Rydberg blockade on a 34-site patch of the triangular lattice, at detuning Δ = 0

34 atoms sit on a triangular grid of spacing 1 (dots are empty):
   1   2   3   4   5   .
 6   7   8   9  10  11
  12  13  14  15  16  17
18  19  20  21  22  23
  24  25  26  27  28  29
 .  30  31  32  33  34
A radius of 1.9 blockades 146 pairs. No such pair may be doubly excited. In units of half the Rabi frequency, H = −Σ σˣᵢ − Δk on the allowed configurations, where k counts excited atoms and Δ = 0. Bound the lowest energy E₀.

Bounds, including those on Hψ/ψ, ⟨k⟩ and the cliques' levels, are rounded outwards (lower ones down, upper ones up). Widths come from the printed bounds.

Keeping the blockade only inside the cliques {1,2,6,7}, {3,4,8,9}, {5,11}, {10,16,17,22}, {12,13,18,19}, {14,15,20,21}, {23,28,29,34}, {24,25,30,31}, {26,27,32,33} enlarges the space, which can only lower the energy. Each clique is then a superatom whose drive grows as √size, with lowest level −√4 = −2 and −√2 > −1.415, so E₀ ≥ −8×2 − 1.415 = −17.415.

Off-diagonal elements are ≤ 0, so E₀ ≥ min Hψ/ψ for any ψ > 0 (Barta). The N(k) configurations with k excitations leave at most F(k) atoms free to be excited. Take ψ = 0.51ᵏ. Then Hψ/ψ (last column) is lowest for an excited set that leaves the most free:
k | N | such a set | its free atoms | F | −k/0.51 − 0.51F ≥
0 | 1 | {} | {1…34} | 34 | −17.34
1 | 34 | {1} | {3,4,5,9,10,11,13…34} | 28 | −16.25
2 | 415 | {5,17} | {1,2,3,6,7,8,12,13,14,15,18,19,20,21,24…28,30…34} | 24 | −16.17
3 | 2310 | {1,3,5} | {13,15,17…34} | 20 | −16.09
4 | 6187 | {1,3,5,17} | {13,15,18,19,20,21,24…28,30…34} | 16 | −16.01
5 | 7892 | {1,3,5,15,17} | {13,18,19,24,25,26,28,30…34} | 12 | −15.93
6 | 4745 | {1,3,5,15,17,34} | {13,18,19,24,25,26,30,31,32} | 9 | −16.36
7 | 1364 | {1,3,5,13,15,17,24} | {26,28,32,33,34} | 5 | −16.28
8 | 183 | {1,3,5,13,15,17,24,26} | {28,34} | 2 | −16.71
9 | 10 | {1,3,5,13,15,17,24,26,28} | {} | 0 | −17.65
So this ψ gives E₀ ≥ −17.65. From above, ψ = 0.4ᵏ weights the rows by N×0.16ᵏ, mostly k = 0 (3.2%), k = 1 (17.3%), k = 2 (33.7%), k = 3 (30.0%), k = 4 (12.9%) and k = 5 (2.6%). The unrounded weights give ⟨k⟩ ≥ 2.411, so E₀ ≤ −(2/0.4)⟨k⟩ ≤ −12.05.

Now let ψ be any function of k. Barta gives E₀ ≥ −16.09 if every ratio r(k) = ψ(k+1)/ψ(k) has F(k)r(k) ≤ 16.09 − k/r(k−1). Rounding each down:
  r(0) = 16.09/34 → 0.4732
  r(1) = (16.09 − 1/0.4732)/28 → 0.4991
  r(2) = (16.09 − 2/0.4991)/24 → 0.5034
  r(3) = (16.09 − 3/0.5034)/20 → 0.5065
  r(4) = (16.09 − 4/0.5065)/16 → 0.512
  r(5) = (16.09 − 5/0.512)/12 → 0.527
  r(6) = (16.09 − 6/0.527)/9 → 0.5227
  r(7) = (16.09 − 7/0.5227)/5 → 0.5395
  r(8) = (16.09 − 8/0.5395)/2 → 0.6307
and finally 16.09 − 9/0.6307 ≈ 1.8 ≥ 0. This is a tridiagonal eigenproblem with squared off-diagonals (k+1)F(k) = 34, 56, 72, 80, 80, 72, 63, 40, 18. Rayleigh's upper bound replaces F(k) by its mean (k+1)N(k+1)/N(k), giving 34, 2²×415/34 ≈ 48.8, 3²×2310/415 ≈ 50.1, 4²×6187/2310 ≈ 42.9, 5²×7892/6187 ≈ 31.9, 6²×4745/7892 ≈ 21.6, 7²×1364/4745 ≈ 14.1, 8²×183/1364 ≈ 8.59, 9²×10/183 ≈ 4.43.

Barta's and Rayleigh's bounds, each optimized separately, with parameters counted after symmetry and widths relative to the 12.4642 that driving provably gains:
  ψ(k), from the two tridiagonal eigenvalues (9 parameters): [−16.0883, −12.1028], 32%
  a factor per excited atom (17 parameters): [−17.0294, −12.3658], 37%
  × a function of k (25 parameters, 0.2 s): [−14.8285, −12.3883], 20%
  × a factor per free atom (42 parameters, 0.6 s): [−13.0303, −12.4553], 4.6%
  eigenvector (all 23,141 configurations): [−12.4643, −12.4642]

Eigenvectors also give E₀ ≥ −11.7851 at Δ = −0.25 and −13.2209 at 0.25. By concavity in Δ, the ground state's ⟨k⟩ lies between 4(12.4642 − 11.7851) = 2.7164 and 4(13.2209 − 12.4642) = 3.0268.